A quantum Hall bilayer at total filling 2/3 of graphene's N = 1 Landau level, with Yukawa repulsion

Spin-polarized electrons, half in each of two infinite planes, are confined to graphene's N = 1 Landau level, at total filling ν = 2/3, with no tunnelling. Lengths are in magnetic lengths ℓ, and energies in e²/ℓ. The pair potential is v(r) = exp(−r)/r, with transform v̂(k) = 2π/√(k² + 1). The level's form factor is F = 1 − (1/4)x, with x = k². Between the layers it is v_o = v(√(r² + d²)), for separations d = 0.3, 1 and 3. We bound ε, the least interaction energy per particle less the uniform mean field, in this projected model.

Bounds are rounded outwards: lower ones and their terms down, and upper ones (the trial states' energies) up. Gaps and percentages come from the printed numbers.

A particle has on average aₘ ≥ 0 partners of relative angular momentum m in its own layer, and bₘ ≥ 0 in the other. The guiding centres Rⱼ have three nonnegative structure factors s = ⟨|Σⱼσⱼ exp(ik·Rⱼ)|²⟩/N, averaged over angles. In s₊, σ = 1 and the mean density's peak is removed; in s₋, σ = ±1 by layer; and in sₓ, σ flips the layer. With [f] = ∫s f exp(−x/2) dx, x = k² and Laguerre's Lₘ(x),

aₘ = 2/3 − 2(−1)ᵐ + ([Lₘ]₊ + [Lₘ]₋)/2, bₘ = 2/3 + ([Lₘ]₊ − [Lₘ]₋)/2, [Lₘ]ₓ = (−1)ᵐ(2 − bₘ).

The last relation holds because swapping a pair's labels is, by the statistics, swapping its positions. Likewise aₘ = 0 for even m. With U_± = F²(v̂ ± v̂_o)/(8π), ε = ε₀ + ([U₊]₊ + [U₋]₋)/2, where ε₀ = −½∫(U₊ + U₋) exp(−x/2) dx = −0.18132, rounded down. Since s ≥ 0, any W ≤ U has [W] ≤ [U], and any Y ≥ 0 has [Y] ≥ 0. A certificate is a W whose moment the constraints bound from below. Interval arithmetic proves each inequality for all x > 0.

d = 0.3.
W₊ = 0.03785L₀ + 0.01545L₁ + 0.0075L₂ + 0.0004L₃ = 0.0612 − 0.03165x + 0.0087x²/2 − 0.0004x³/6 ≤ U₊
W₋ = 0.03745L₀ + 0.01545L₁ + 0.0073L₂ + 0.0004L₃ = 0.0606 − (1/32)x + 0.0085x²/2 − 0.0004x³/6 ≤ U₋

x | 0.5 | 1 | 2.2 | 4 | 7 | 10.8 | 15
U₊ | 0.2645 | 0.1645 | 0.0448 | 0 | 0.0710 | 0.2854 | 0.6150
W₊ | 0.0465 | 0.0338 | 0.0119 | −0.0001 | 0.0299 | 0.1428 | 0.3402
U₋ | 0.0481 | 0.0344 | 0.0118 | 0 | 0.0284 | 0.1353 | 0.3303
W₋ | 0.0460 | 0.0335 | 0.0117 | −0.0007 | 0.0272 | 0.1348 | 0.3231

So [W₊]₊ + [W₋]₋ = 0.1168 − 0.1224ν + 0.0004b₀ + 0.0309a₁ + 0.0002b₂ + 0.0008a₃, and ε ≥ −0.18132 + 0.01760 = −0.16372.

d = 1.
W₊ = 0.07975L₀ + 0.033L₁ + 0.01485L₂ + 0.0016L₃ = 0.1292 − 0.0675x + 0.01965x²/2 − 0.0016x³/6 ≤ U₊
W₋ = 0.07765L₀ + 0.0331L₁ + 0.01475L₂ + 0.0017L₃ = 0.1272 − 0.0677x + 0.01985x²/2 − 0.0017x³/6 ≤ U₋
Y = 0.0002L₀ − 0.0001L₁ + 0.0001L₂ − 0.0001L₃ = 0.0001 + 0.0002x − 0.0002x²/2 + 0.0001x³/6 ≥ 0

x | 0.5 | 1 | 2.3 | 3.5 | 4 | 7 | 9.9 | 10.9
U₊ | 0.2022 | 0.1236 | 0.0289 | 0.0021 | 0 | 0.0527 | 0.1708 | 0.2225
W₊ | 0.0979 | 0.0713 | 0.0227 | 0.0019 | −0.0007 | 0.0467 | 0.1652 | 0.2154
U₋ | 0.1104 | 0.0753 | 0.0208 | 0.0016 | 0 | 0.0468 | 0.1587 | 0.2088
W₋ | 0.0958 | 0.0691 | 0.0205 | −0.0003 | −0.0029 | 0.0424 | 0.1548 | 0.2015
Y | 0.0002 | 0.0002 | 0.0002 | 0.0003 | 0.0004 | 0.0023 | 0.0085 | 0.0120

So [W₊]₊ + [W₋]₋ − [Y]ₓ = 0.2342 − 0.2584ν + 0.0023b₀ + 0.0661a₁ + 0.0002b₂ + 0.0033a₃, and ε ≥ −0.18132 + 0.03096 = −0.15036.

d = 3.
W₊ = 0.09155L₀ + 0.03905L₁ + 0.017L₂ + 0.0022L₃ = 0.1498 − 0.07965x + 0.0236x²/2 − 0.0022x³/6 ≤ U₊
W₋ = 0.09165L₀ + 0.03915L₁ + 0.0171L₂ + 0.0023L₃ = 0.1502 − 0.08025x + 0.024x²/2 − 0.0023x³/6 ≤ U₋
Y = 0.0002L₀ − 0.0001L₁ + 0.0001L₂ − 0.0001L₃ = 0.0001 + 0.0002x − 0.0002x²/2 + 0.0001x³/6 ≥ 0

x | 0.5 | 1 | 2.5 | 2.6 | 3.2 | 9.3 | 9.6 | 15
U₊ | 0.1602 | 0.1009 | 0.0189 | 0.0162 | 0.0049 | 0.1368 | 0.1505 | 0.4727
W₊ | 0.1129 | 0.0816 | 0.0187 | 0.0160 | 0.0037 | 0.1347 | 0.1482 | 0.3726
U₋ | 0.1523 | 0.0980 | 0.0187 | 0.0161 | 0.0049 | 0.1367 | 0.1505 | 0.4727
W₋ | 0.1130 | 0.0816 | 0.0186 | 0.0159 | 0.0037 | 0.1334 | 0.1466 | 0.3527
Y | 0.0002 | 0.0002 | 0.0002 | 0.0002 | 0.0003 | 0.0067 | 0.0075 | 0.0369

So [W₊]₊ + [W₋]₋ − [Y]ₓ = 0.2682 − 0.2996ν + 0.0001b₀ + 0.0782a₁ + 0.0045a₃, and ε ≥ −0.18132 + 0.03423 = −0.14709.

Upper bounds come from Hartree–Fock states. In a coherent one every electron is in the layers' even superposition, and in a staggered one each layer has its own shifted copy of the pattern. Three crystals that converged poorly, and one with nearly the same aₘ as another, are left out.

State | d = 0.3 | d = 1 | d = 3
coherent uniform occupation | −0.1008 | −0.0769 | −0.0619
coherent stripes | −0.1219 (period 4) | −0.0933 (period 4.1) | −0.0746 (period 4)
coherent triangular Wigner crystal | −0.1278 (of holes) | −0.0979 (of holes) | −0.0781 (of holes)
coherent triangular crystal of 2-particle bubbles | −0.1143 (of holes) | −0.0877 (of holes) | −0.0698 (of holes)
staggered stripes | −0.1171 (period 5.8) | −0.1102 (period 4.2) | −0.1093 (period 4)
staggered triangular Wigner crystal | −0.1250 | −0.1235 | −0.1229
staggered square Wigner crystal | −0.1265 | −0.1221 | −0.1203
staggered square crystal of 2-particle bubbles | −0.1172 | −0.0992 | –

Optimized lower bounds follow, first from the pair constraints up to a given m, and last with one group of them left out.

Constraints | d = 0.3 | d = 1 | d = 3 | Time
s ≥ 0 alone | −0.1814 | −0.1814 | −0.1814 | –
m ≤ 1 | −0.1757 | −0.1718 | −0.1710 | 0.09 s
m ≤ 3 | −0.1637 | −0.1495 | −0.1464 | 0.1 s
m ≤ 5 | −0.1634 | −0.1492 | −0.1464 | 0.2 s
m ≤ 7 | −0.1630 | −0.1489 | −0.1464 | 0.2 s
m ≤ 11 | −0.1628 | −0.1484 | −0.1454 | 0.4 s
m ≤ 15 | −0.1628 | −0.1483 | −0.1450 | 0.7 s
m ≤ 19 | −0.1628 | −0.1483 | −0.1449 | 0.8 s
m ≤ 19 without the statistics' zeros | −0.1629 | −0.1491 | −0.1461 | –
m ≤ 18 without aₘ ≥ 0 | −0.1783 | −0.1763 | −0.1759 | –
m ≤ 19 without bₘ ≥ 0 | −0.1635 | −0.1492 | −0.1450 | –
m ≤ 19 without sₓ ≥ 0 | −0.1628 | −0.1483 | −0.1449 | –

With gaps relative to the best trial energy:
At d = 0.3, −0.1628 ≤ ε ≤ −0.1278 (27%).
At d = 1, −0.1483 ≤ ε ≤ −0.1235 (20%).
At d = 3, −0.1449 ≤ ε ≤ −0.1229 (18%).

The first amplitudes at the relaxations' optima are uncertified, and 0 means under 0.0005.

m | 0 | 1 | 2 | 3 | 4 | 5 | 6 | 7
pseudopotential Vₘ in a layer | 0.257 | 0.125 | 0.0651 | 0.0237 | 0.0116 | 0.00642 | 0.00381 | 0.00238
d = 0.3, Vₘ across | 0.179 | 0.0920 | 0.0491 | 0.0220 | 0.0112 | 0.00624 | 0.00372 | 0.00233
d = 0.3, aₘ | 0 | 0 | 0 | 1.68 | 0 | 1.79 | 0 | 0.01
d = 0.3, bₘ | 0 | 1.34 | 0 | 3.12 | 0.35 | 0 | 0 | 0
d = 1, Vₘ across | 0.0775 | 0.0442 | 0.0255 | 0.0142 | 0.00816 | 0.00488 | 0.00304 | 0.00196
d = 1, aₘ | 0 | 0 | 0 | 0.43 | 0 | 4.97 | 0 | 0.54
d = 1, bₘ | 0 | 1.36 | 1.13 | 1.53 | 0.15 | 0 | 0 | 0
d = 3, Vₘ across | 0.00760 | 0.00517 | 0.00354 | 0.00244 | 0.00170 | 0.00119 | 0.000845 | 0.000607
d = 3, aₘ | 0 | 0 | 0 | 0.38 | 0 | 4.96 | 0 | 0.88
d = 3, bₘ | 0 | 1.24 | 2.25 | 0 | 0 | 0.14 | 0.04 | 0.24